Raising a lower bound one three-body moment at a time: 6 electrons in 5 orbitals of fluoramine with its N–H3 and N–H4 bonds stretched to 2.35 Å

Fluoramine (FH₂N, SMILES NF), with its N–H3 and N–H4 bonds stretched from 1.02 to 2.35 Å. We keep 6 electrons in 5 atom-centred combinations of RHF/cc-pVDZ orbitals, and freeze the other 12. They are 1 = s(N), 2 = pz(N), 3 = s(H3), 4 = s(H4), 5 = p(N).

Let a_p and b_p remove an up and a down electron from orbital p, and E_pq = a_p†a_q + b_p†b_q. Then H = Σ h_pq E_pq + ½ Σ (pq|rs) (E_pq E_rs − δ_qr E_ps) is defined by these rounded integrals, with h_pq = h_qp and (pq|rs) = (qp|rs) = (rs|pq). Any others are set to zero. That can drop small repulsion integrals, apart from their mean field, which we add to h. With that and the rounding, this H is only a model of the active space. Energies are in millihartree.
h11 = −3356, h22 = −2842, h33 = −1565, h44 = −1565, h55 = −2869, h13 = −37, h14 = −37, h15 = 18, h23 = −12, h24 = 12, h34 = −7, h35 = 7, h45 = 7
(11|11) = 735, (11|22) = 665, (11|33) = 234, (11|44) = 234, (11|55) = 670, (22|22) = 688, (22|33) = 233, (22|44) = 233, (22|55) = 624, (33|33) = 615, (33|44) = 141, (33|55) = 228, (44|44) = 615, (44|55) = 228, (55|55) = 700
(12|12) = 129, (15|15) = 132, (23|23) = 3, (24|24) = 3, (25|25) = 35
(11|13) = −2, (11|14) = −2, (11|23) = 15, (11|24) = −15, (11|35) = 7, (11|45) = 7, (22|23) = 17, (22|24) = −17, (22|35) = 7, (22|45) = 7, (33|12) = −30, (33|13) = −7, (33|15) = −20, (33|23) = 5, (33|25) = 8, (33|34) = 6, (33|35) = 4, (44|12) = 30, (44|14) = −7, (44|15) = −20, (44|24) = −5, (44|25) = −8, (44|34) = 6, (44|45) = 4, (55|15) = 7, (55|23) = 15, (55|24) = −15, (55|35) = 8, (55|45) = 8
(12|13) = 4, (12|14) = −4, (12|23) = 3, (12|24) = 3, (12|35) = 3, (12|45) = −3, (13|15) = 2, (14|15) = 2, (15|23) = 3, (15|24) = −3, (15|35) = 2, (15|45) = 2, (23|35) = 2, (24|45) = −2

E₀ is the lowest energy of this finite-basis H for N↑ = 3 up and N↓ = 3 down electrons. Write u_p = a_p†a_p and d_p = b_p†b_p for the occupations. ⟨H⟩ is linear in the moments, the expectation values of normal-ordered products, which make up the reduced density matrices (RDMs). As H is real, we can take the state to be real, so that a product and its adjoint have the same moment. We also average every state over exchanging up and down, so that ⟨d1⟩ = ⟨u1⟩ and so on. Minimizing ⟨H⟩ over all values of the moments that meet a chosen set of necessary conditions is a semidefinite program, and gives a lower bound (the variational 2-RDM method, or bootstrap).

The N-representability conditions that we impose are:
- Sum rules: ⟨(N↑ − 3)X⟩ = ⟨(N↓ − 3)X⟩ = 0, where X is 1, a_p†a_q or b_p†b_q.
- Products of occupations have the moments of some probability distribution over determinants. Any other moment has the box bounds ±0.5.
- The square O†O has ⟨O†O⟩ ≥ 0 for every real combination O of the operators in a chosen basis, so that their moment matrix ⟨A†B⟩ is positive semidefinite. It has a block for each way of changing N↑ and N↓, up to exchanging them: a†a (with b†b and 1), a†b, aa, ba, a†a†, a†b†, a and a†. Complete blocks give the P (pair), Q (hole pair) and G (particle–hole) conditions.

This H is small enough to diagonalize, so we do that first. To make a trial state, we take the main kets of the exact lowest state, and optimize and round their amplitudes. This trial state, which we don't normalize, gives an upper bound. In its kets, pq creates the singlet pair a_p†b_q† + a_q†b_p†, and pp creates a_p†b_p†.
ψ = 50|11 23 45⟩ + 25|11 25 34⟩ − 9|11 22 35⟩ − 9|11 22 45⟩ − 9|11 34 55⟩ − 8|11 23 55⟩ + 8|11 24 55⟩ + 6|11 22 34⟩ − 6|11 33 45⟩ − 6|11 35 44⟩ − 5|11 23 44⟩ + 5|11 24 33⟩ + 4|13 24 55⟩ + 3|11 22 55⟩ + 2|11 22 33⟩ + 2|11 22 44⟩ − 2|11 25 33⟩ + 2|11 25 44⟩ + 2|11 33 55⟩ + 2|11 44 55⟩ + 2|12 34 55⟩ − 2|15 23 44⟩ + 2|15 24 33⟩ − |12 33 45⟩ + |12 35 44⟩ + |13 44 55⟩ + |14 33 55⟩ + |15 22 34⟩
Its energy is U ≈ −9865.979, and its correlation energy, counted from the determinant of its most occupied natural orbitals, is 255. The orbitals hold 1.99, 1.01, 0.98, 0.98 and 1.04 electrons. By the gap we mean U minus the lower bound, and by a gain or loss a rise or fall of the lower bound.

Let T be a product that moves one or two electrons, and let Π project on a pattern of occupations of some spin orbitals that T leaves alone, its spectators. The Cauchy–Schwarz inequality gives |⟨ΠT⟩| ≤ √(⟨ΠT†T⟩⟨ΠTT†⟩), which is the condition from a 2×2 moment matrix. For T = a1†a2, say, T†T = u2(1 − u1) and TT† = u1(1 − u2). So the right side has the probabilities of the determinants that ΠT acts on and leads to, and our distribution gives both. With one spectator for a T that moves two electrons, or two for a T that moves one, the left sides for all the patterns share a single new three-body moment z: the average of T times the spectators' occupations. Each confines z to an interval, and if the intervals don't meet, the minimizer is ruled out.

We start with these operators in the basis:
Complete blocks: a†a, a†b
The bound is then −9906.3.

At each step we add one three-body moment with its inequalities. A candidate's conflict is the highest lower end of its intervals minus the lowest upper end, which is never positive in a true state. We work it out for every new moment whose patterns can all occur. Where it is positive, we shortlist the moments with the largest conflicts, the best by a cheap score that uses ψ, and a few at random. We try each candidate by solving again, and keep the best. Those that we show or work through are picked afterwards: the winner, and a random sample of the others. Choices are made before rounding, and ties or very near ties are broken arbitrarily. Gains, losses and computed bounds follow from the rounded gaps, so a very small gain or loss shows as zero. Moments, matrix entries, weights and other diagnostics are each rounded from unrounded values, so they can disagree in the last digits, or show as zero when small. Numbers are computed in floating point unless they are called proved. Proved bounds are rounded outwards, and the windows between them come from the printed numbers, as do percentages. By the minimizer we mean the optimal moments, taken near their analytic centre if they aren't unique.

Step 1. The gap is 40.3. We try 18 candidates, and show 8.
The off-diagonal moments that lower the minimizer's energy most, relative to ψ, are ⟨a1†b1†b2a2⟩ = −0.11 (0.00 in ψ; coefficient 258 in ⟨H⟩, counting every term with this moment), ⟨a1†b1†b5a5⟩ = −0.11 (0.00 in ψ; coefficient 264 in ⟨H⟩) and ⟨a2†b2†b5a5⟩ = −0.14 (−0.01 in ψ; coefficient 70 in ⟨H⟩).
The minimizer's likeliest determinants, leaving out mirror images, have these probabilities (and in ψ): u1u2u5d1d3d4 0.22 (0.29), u1u2u3d1d4d5 0.11 (0.072), u1u2u4d1d3d5 0.11 (0.072), u1u2u5d1d2d5 0.0091 (0.0010), u2u3u5d2d4d5 0.0082 (0.0000), u1u3u5d1d4d5 0.0073 (0.0093), u1u2u5d1d3d5 0.0064 (0.0073).
(a) Take T = a1†b1†b5a5 and z = ⟨u2T⟩. The minimizer has ⟨T⟩ = −0.105 (0.00 in ψ; coefficient 264 in ⟨H⟩).
For u2 = 1, |z| ≤ √(0.021 × 0) = 0.000.
For u2 = 0, |⟨T⟩ − z| ≤ √(0.00044 × 0) = 0.000, so −0.105 ≤ z ≤ −0.105.
The conflict is 0.105, and adding z gains 15.0.
(b) Take T = a3†b3†b4a4 and z = ⟨u1T⟩. The minimizer has ⟨T⟩ = −0.133 (0.00 in ψ; coefficient 0 in ⟨H⟩).
For u1 = 1, |z| ≤ √(0.0058 × 0.0058) = 0.006.
For u1 = 0, |⟨T⟩ − z| ≤ √(0.0031 × 0.0031) = 0.003, so −0.136 ≤ z ≤ −0.130.
The conflict is 0.124, and adding z gains 0.1.
Other candidates:
T | spectators | conflict | gain
a1†a5 | d4, d5 | 0.012 | 1.2
a1†b1†b2a2 | u3 | 0.088 | 13.5
a1†b1†b5a5 | u3 | 0.11 | 15.0
a1†b1†b5a5 | u4 | 0.11 | 15.0
a3†b3†b4a4 | u5 | 0.12 | 0.1
a1†b4†b5a3 | d2 | 0.0032 | 0.0
We keep T = a1†b1†b5a5 with spectator u2.

Step 2. The gap is 25.25. We try 18 candidates, and show 7.
(a) Take T = a1†b2†b5a4 and z = ⟨u5T⟩. The minimizer has ⟨T⟩ = 0.0072 (0.001 in ψ; coefficient 0 in ⟨H⟩).
For u5 = 1, |z| ≤ √(0 × 0.12) = 0.0000.
For u5 = 0, |⟨T⟩ − z| ≤ √(0.00022 × 0.0129) = 0.0017, so 0.0055 ≤ z ≤ 0.0089.
The conflict is 0.0055, and adding z gains 0.00.
(b) Take T = a2†b4†b5a4 and z = ⟨u3T⟩. The minimizer has ⟨T⟩ = −0.206 (−0.10 in ψ; coefficient −8 in ⟨H⟩).
For u3 = 1, |z| ≤ √(0.233 × 0.0100) = 0.048.
For u3 = 0, |⟨T⟩ − z| ≤ √(0.0062 × 0.239) = 0.038, so −0.244 ≤ z ≤ −0.168.
The conflict is 0.120, and adding z gains 0.96.
Other candidates:
T | spectators | conflict | gain
a4†a5 | u3, d5 | 0.012 | 0.01
a1†b1†b2a2 | u5 | 0.080 | 12.36
a1†b1†b4a2 | u5 | 0.00035 | 0.00
a2†b2†b5a5 | u3 | 0.16 | 0.69
a2†b4†b5a4 | d3 | 0.11 | 0.84
We keep T = a1†b1†b2a2 with spectator u5.

Step 3. The gap is 12.89. We try 17 candidates, and show 10.
Off the diagonal, the energy is lowered most by ⟨a2†b2†b5a5⟩ = −0.11 (−0.01 in ψ; coefficient 70 in ⟨H⟩), ⟨a1†b1†b2a2⟩ = −0.018 (0.000 in ψ; coefficient 258 in ⟨H⟩), ⟨a1†b1†b5a5⟩ = −0.011 (0.000 in ψ; coefficient 264 in ⟨H⟩) and ⟨d2a2†a3⟩ = −0.121 (−0.087 in ψ; coefficient 68 in ⟨H⟩).
(a) Take T = a2†a3 and z = ⟨d1d3T⟩. The minimizer has ⟨T⟩ = −0.1714 (−0.151 in ψ; coefficient −48 in ⟨H⟩), ⟨d1T⟩ = −0.1689 (−0.150 in ψ; coefficient 60 in ⟨H⟩) and ⟨d3T⟩ = −0.0736 (−0.060 in ψ; coefficient 20 in ⟨H⟩).
For d1 = 1 and d3 = 1, |z| ≤ √(0.00991 × 0.3449) = 0.0585.
For d1 = 1 and d3 = 0, |⟨d1T⟩ − z| ≤ √(0.3609 × 0.03719) = 0.1159, so −0.2848 ≤ z ≤ −0.0530.
For d1 = 0 and d3 = 1, |⟨d3T⟩ − z| ≤ √(0.00148 × 0.0063) = 0.0031, so −0.0767 ≤ z ≤ −0.0705.
For d1 = 0 and d3 = 0, |⟨T⟩ − ⟨d1T⟩ − ⟨d3T⟩ + z| ≤ √(0.00012 × 0.0019) = 0.0005, so −0.0716 ≤ z ≤ −0.0706.
The conflict is 0.0121, and adding z gains 0.00.
(b) Take T = a2†b3†b5a3 and z = ⟨u4T⟩. The minimizer has ⟨T⟩ = 0.197 (0.10 in ψ; coefficient 8 in ⟨H⟩).
For u4 = 1, |z| ≤ √(0.249 × 0.0049) = 0.035.
For u4 = 0, |⟨T⟩ − z| ≤ √(0.0183 × 0.246) = 0.067, so 0.130 ≤ z ≤ 0.264.
The conflict is 0.095, and adding z gains 0.45.
Other candidates:
T | spectators | conflict | gain
a2†a3 | d2, d5 | 0.051 | 0.13
a2†b2†b5a5 | u4 | 0.078 | 0.30
a2†b3†b2a4 | u3 | 0.10 | 0.12
a2†b3†b5a3 | u5 | 0.087 | 0.37
a2†b3†b5a3 | d2 | 0.087 | 0.34
a2†b4†b5a4 | u3 | 0.095 | 0.45
a2†b4†b5a4 | d2 | 0.087 | 0.34
a2†b4†b5a4 | d3 | 0.086 | 0.34
We keep T = a2†b3†b5a3 with spectator u4.

Step 4. The gap is 12.44. We try 15 candidates, and show 7.
The minimizer's likeliest determinants, leaving out mirror images, have these probabilities (and in ψ): u1u2u5d1d3d4 0.25 (0.29), u1u2u3d1d4d5 0.079 (0.072), u1u2u4d1d3d5 0.077 (0.072), u1u3u5d1d4d5 0.031 (0.0093), u1u2u5d1d2d5 0.022 (0.0010), u1u2u3d1d2d4 0.014 (0.0041), u1u2u4d1d4d5 0.0073 (0.0005).
(a) Take T = a2†a4 and z = ⟨d2d4T⟩. The minimizer has ⟨T⟩ = 0.170 (0.151 in ψ; coefficient 48 in ⟨H⟩), ⟨d2T⟩ = 0.134 (0.09 in ψ; coefficient −68 in ⟨H⟩) and ⟨d4T⟩ = 0.076 (0.060 in ψ; coefficient −20 in ⟨H⟩).
For d2 = 1 and d4 = 1, |z| ≤ √(0.0093 × 0.020) = 0.014.
For d2 = 1 and d4 = 0, |⟨d2T⟩ − z| ≤ √(0.335 × 0.0334) = 0.106, so 0.028 ≤ z ≤ 0.240.
For d2 = 0 and d4 = 1, |⟨d4T⟩ − z| ≤ √(0 × 0.34) = 0.000, so 0.076 ≤ z ≤ 0.076.
For d2 = 0 and d4 = 0, |⟨T⟩ − ⟨d2T⟩ − ⟨d4T⟩ + z| ≤ √(0.031 × 0.0075) = 0.015, so 0.025 ≤ z ≤ 0.055.
The conflict is 0.062, and adding z gains 0.31.
(b) Take T = a2†a4 and z = ⟨d2d5T⟩. The minimizer has ⟨T⟩ = 0.170 (0.151 in ψ; coefficient 48 in ⟨H⟩), ⟨d2T⟩ = 0.134 (0.09 in ψ; coefficient −68 in ⟨H⟩) and ⟨d5T⟩ = 0.058 (0.084 in ψ; coefficient −60 in ⟨H⟩).
For d2 = 1 and d5 = 1, |z| ≤ √(0.256 × 0.0308) = 0.089.
For d2 = 1 and d5 = 0, |⟨d2T⟩ − z| ≤ √(0.088 × 0.0227) = 0.045, so 0.089 ≤ z ≤ 0.179.
For d2 = 0 and d5 = 1, |⟨d5T⟩ − z| ≤ √(0.0314 × 0.091) = 0.053, so 0.005 ≤ z ≤ 0.111.
For d2 = 0 and d5 = 0, |⟨T⟩ − ⟨d2T⟩ − ⟨d5T⟩ + z| ≤ √(0 × 0.25) = 0.000, so 0.022 ≤ z ≤ 0.022.
The conflict is 0.067, and adding z gains 0.23.
Other candidates:
T | spectators | conflict | gain
a1†a3 | u5, d5 | 0.021 | 0.01
a2†a3 | d2, d3 | 0.063 | 0.19
a2†a4 | d4, d5 | 0.045 | 0.28
a4†a5 | d4, d5 | 0.053 | 0.25
a4†b4†b5a5 | u2 | 0.034 | 0.05
We keep T = a2†a4 with spectators d2 and d4.

Step 5. The gap is 12.13. We try 16 candidates, and show 10.
Off the diagonal, the energy is lowered most by ⟨a1†b1†b2a2⟩ = −0.024 (0.000 in ψ; coefficient 258 in ⟨H⟩), ⟨a1†b1†b5a5⟩ = −0.016 (0.000 in ψ; coefficient 264 in ⟨H⟩), ⟨d2a2†a3⟩ = −0.14 (−0.09 in ψ; coefficient 68 in ⟨H⟩) and ⟨a2†b2†b5a5⟩ = −0.05 (−0.01 in ψ; coefficient 70 in ⟨H⟩).
(a) Take T = a2†a3 and z = ⟨d2d5T⟩. The minimizer has ⟨T⟩ = −0.172 (−0.151 in ψ; coefficient −48 in ⟨H⟩), ⟨d2T⟩ = −0.144 (−0.09 in ψ; coefficient 68 in ⟨H⟩) and ⟨d5T⟩ = −0.054 (−0.084 in ψ; coefficient 60 in ⟨H⟩).
For d2 = 1 and d5 = 1, |z| ≤ √(0.268 × 0.0315) = 0.092.
For d2 = 1 and d5 = 0, |⟨d2T⟩ − z| ≤ √(0.083 × 0.0251) = 0.046, so −0.190 ≤ z ≤ −0.098.
For d2 = 0 and d5 = 1, |⟨d5T⟩ − z| ≤ √(0.0305 × 0.088) = 0.052, so −0.106 ≤ z ≤ −0.002.
For d2 = 0 and d5 = 0, |⟨T⟩ − ⟨d2T⟩ − ⟨d5T⟩ + z| ≤ √(0 × 0.26) = 0.000, so −0.026 ≤ z ≤ −0.026.
The conflict is 0.072, and adding z gains 0.28.
(b) Take T = a2†a3 and z = ⟨d3d5T⟩. The minimizer has ⟨T⟩ = −0.172 (−0.151 in ψ; coefficient −48 in ⟨H⟩), ⟨d3T⟩ = −0.077 (−0.060 in ψ; coefficient 20 in ⟨H⟩) and ⟨d5T⟩ = −0.054 (−0.084 in ψ; coefficient 60 in ⟨H⟩).
For d3 = 1 and d5 = 1, |z| ≤ √(0.0025 × 0.087) = 0.015.
For d3 = 1 and d5 = 0, |⟨d3T⟩ − z| ≤ √(0.0069 × 0.276) = 0.044, so −0.121 ≤ z ≤ −0.033.
For d3 = 0 and d5 = 1, |⟨d5T⟩ − z| ≤ √(0.296 × 0.0318) = 0.097, so −0.151 ≤ z ≤ 0.043.
For d3 = 0 and d5 = 0, |⟨T⟩ − ⟨d3T⟩ − ⟨d5T⟩ + z| ≤ √(0.076 × 0.0084) = 0.025, so 0.016 ≤ z ≤ 0.066.
The conflict is 0.049, and adding z gains 0.39.
Other candidates:
T | spectators | conflict | gain
a1†a3 | u4, d1 | 0.018 | 0.02
a1†a3 | u5, d2 | 0.018 | 0.02
a1†a3 | u5, d5 | 0.018 | 0.00
a1†a3 | d1, d5 | 0.019 | 0.00
a2†a3 | d2, d3 | 0.036 | 0.23
a3†a5 | d2, d5 | 0.047 | 0.19
a3†a5 | d3, d5 | 0.048 | 0.30
a2†b4†b3a3 | u4 | 0.044 | 0.05
We keep T = a2†a3 with spectators d3 and d5.

Step 6. The gap is 11.74. We try 21 candidates, and show 9.
(a) Take T = a1†a3 and z = ⟨u5d2T⟩. The minimizer has ⟨T⟩ = 0.0426 (0.034 in ψ; coefficient −148 in ⟨H⟩), ⟨u5T⟩ = 0.0349 (0.031 in ψ; coefficient −8 in ⟨H⟩) and ⟨d2T⟩ = 0.0163 (0.011 in ψ; coefficient 0 in ⟨H⟩).
For u5 = 1 and d2 = 1, |z| ≤ √(0.00945 × 0.1027) = 0.0312.
For u5 = 1 and d2 = 0, |⟨u5T⟩ − z| ≤ √(0 × 0.31) = 0.0000, so 0.0349 ≤ z ≤ 0.0349.
For u5 = 0 and d2 = 1, |⟨d2T⟩ − z| ≤ √(0.000163 × 0.022) = 0.0019, so 0.0144 ≤ z ≤ 0.0182.
For u5 = 0 and d2 = 0, |⟨T⟩ − ⟨u5T⟩ − ⟨d2T⟩ + z| ≤ √(0.00309 × 0.0764) = 0.0154, so −0.0068 ≤ z ≤ 0.0240.
The conflict is 0.0167, and adding z gains 0.01.
(b) Take T = a1†b2†b4a4 and z = ⟨u2T⟩. The minimizer has ⟨T⟩ = 0.00636 (0.0051 in ψ; coefficient 0 in ⟨H⟩).
For u2 = 1, |z| ≤ √(0.001658 × 0.01933) = 0.00566.
For u2 = 0, |⟨T⟩ − z| ≤ √(0 × 0.015) = 0.00000, so 0.00636 ≤ z ≤ 0.00636.
The conflict is 0.00070, and adding z gains 0.00.
Other candidates:
T | spectators | conflict | gain
a1†a3 | u4, d5 | 0.018 | 0.02
a1†a4 | u5, d2 | 0.016 | 0.01
a3†a5 | d3, d5 | 0.042 | 0.21
a2†b2†b5a5 | u3 | 0.026 | 0.03
a3†b3†b5a5 | u2 | 0.055 | 0.08
a3†b3†b5a5 | u4 | 0.055 | 0.08
a4†b4†b5a5 | u3 | 0.056 | 0.07
We keep T = a3†a5 with spectators d3 and d5.

Step 7. The gap is 11.53. We try 20 candidates, and show 10.
Off the diagonal, the energy is lowered most by ⟨a1†b1†b2a2⟩ = −0.023 (0.000 in ψ; coefficient 258 in ⟨H⟩), ⟨a1†b1†b5a5⟩ = −0.016 (0.000 in ψ; coefficient 264 in ⟨H⟩), ⟨a2†b2†b5a5⟩ = −0.05 (−0.01 in ψ; coefficient 70 in ⟨H⟩) and ⟨a1†b5†b1a5⟩ = −0.005 (0.003 in ψ; coefficient 264 in ⟨H⟩).
The minimizer's likeliest determinants, leaving out mirror images, have these probabilities (and in ψ): u1u2u5d1d3d4 0.26 (0.29), u1u2u3d1d4d5 0.072 (0.072), u1u2u4d1d3d5 0.068 (0.072), u1u3u5d1d4d5 0.022 (0.0093), u1u2u3d1d2d4 0.012 (0.0041), u1u2u5d1d3d5 0.012 (0.0073), u1u2u4d1d2d5 0.011 (0.0093).
(a) Take T = a1†a3 and z = ⟨d2d5T⟩. The minimizer has ⟨T⟩ = 0.043 (0.034 in ψ; coefficient −148 in ⟨H⟩), ⟨d2T⟩ = 0.017 (0.011 in ψ; coefficient 0 in ⟨H⟩) and ⟨d5T⟩ = 0.019 (0.009 in ψ; coefficient 0 in ⟨H⟩).
For d2 = 1 and d5 = 1, |z| ≤ √(0.0099 × 0.019) = 0.014.
For d2 = 1 and d5 = 0, |⟨d2T⟩ − z| ≤ √(0.00018 × 0.11) = 0.004, so 0.013 ≤ z ≤ 0.021.
For d2 = 0 and d5 = 1, |⟨d5T⟩ − z| ≤ √(0.0030 × 0.121) = 0.019, so 0.000 ≤ z ≤ 0.038.
For d2 = 0 and d5 = 0, |⟨T⟩ − ⟨d2T⟩ − ⟨d5T⟩ + z| ≤ √(0 × 0.26) = 0.000, so −0.007 ≤ z ≤ −0.007.
The conflict is 0.020, and adding z gains 0.03.
(b) Take T = a4†a5 and z = ⟨d4d5T⟩. The minimizer has ⟨T⟩ = −0.158 (−0.135 in ψ; coefficient 28 in ⟨H⟩), ⟨d4T⟩ = −0.070 (−0.055 in ψ; coefficient 16 in ⟨H⟩) and ⟨d5T⟩ = −0.109 (−0.083 in ψ; coefficient 32 in ⟨H⟩).
For d4 = 1 and d5 = 1, |z| ≤ √(0.032 × 0.0052) = 0.013.
For d4 = 1 and d5 = 0, |⟨d4T⟩ − z| ≤ √(0.35 × 0.00018) = 0.008, so −0.078 ≤ z ≤ −0.062.
For d4 = 0 and d5 = 1, |⟨d5T⟩ − z| ≤ √(0.0326 × 0.345) = 0.106, so −0.215 ≤ z ≤ −0.003.
For d4 = 0 and d5 = 0, |⟨T⟩ − ⟨d4T⟩ − ⟨d5T⟩ + z| ≤ √(0.0082 × 0.016) = 0.011, so −0.032 ≤ z ≤ −0.010.
The conflict is 0.049, and adding z gains 0.15.
Other candidates:
T | spectators | conflict | gain
a1†a3 | u4, d3 | 0.016 | 0.01
a1†a3 | u4, d5 | 0.020 | 0.03
a1†a4 | u2, d4 | 0.0044 | 0.01
a1†a4 | u5, d5 | 0.017 | 0.01
a1†a4 | d1, d5 | 0.018 | 0.01
a2†a3†a5a4 | d3 | 0.0076 | 0.00
a3†b3†b5a5 | u1 | 0.048 | 0.06
a4†b4†b5a5 | u2 | 0.060 | 0.08
We keep T = a4†a5 with spectators d4 and d5.

With 7 three-body moments, the bound is −9877.36 and the gap is 11.38. We stop here, because our limited search finds no candidate that gains much, though a wider one might. This is what each of the earlier moments is now worth:
T | spectators | gain when added | loss if removed now
a1†b1†b5a5 | u2 | 15.0 | 14.00
a1†b1†b2a2 | u5 | 12.36 | 12.49
a2†b3†b5a3 | u4 | 0.45 | 1.06
a2†a4 | d2, d4 | 0.31 | 0.37
a2†a3 | d3, d5 | 0.39 | 0.33
a3†a5 | d3, d5 | 0.21 | 0.20
For comparison, complete P, Q and G conditions with our distribution over determinants but none of these inequalities would leave a gap of 6.86. Adding the T1 and T2 conditions as well, ⟨O†O + OO†⟩ ≥ 0 for every cubic O, would leave 1.974.

The sum-of-squares certificate for the conditions that we chose, rounded to rational numbers and verified in exact arithmetic, proves E₀ ≥ −9877.37.

With the trial state, we have proved −9877.37 ≤ E₀ ≤ −9865.97, a window of 11.40, or 4.5% of ψ's correlation energy. Our earlier diagonalization gave E₀ ≈ −9867.73, so the lower bound is off by 9.64 and the upper by 1.76.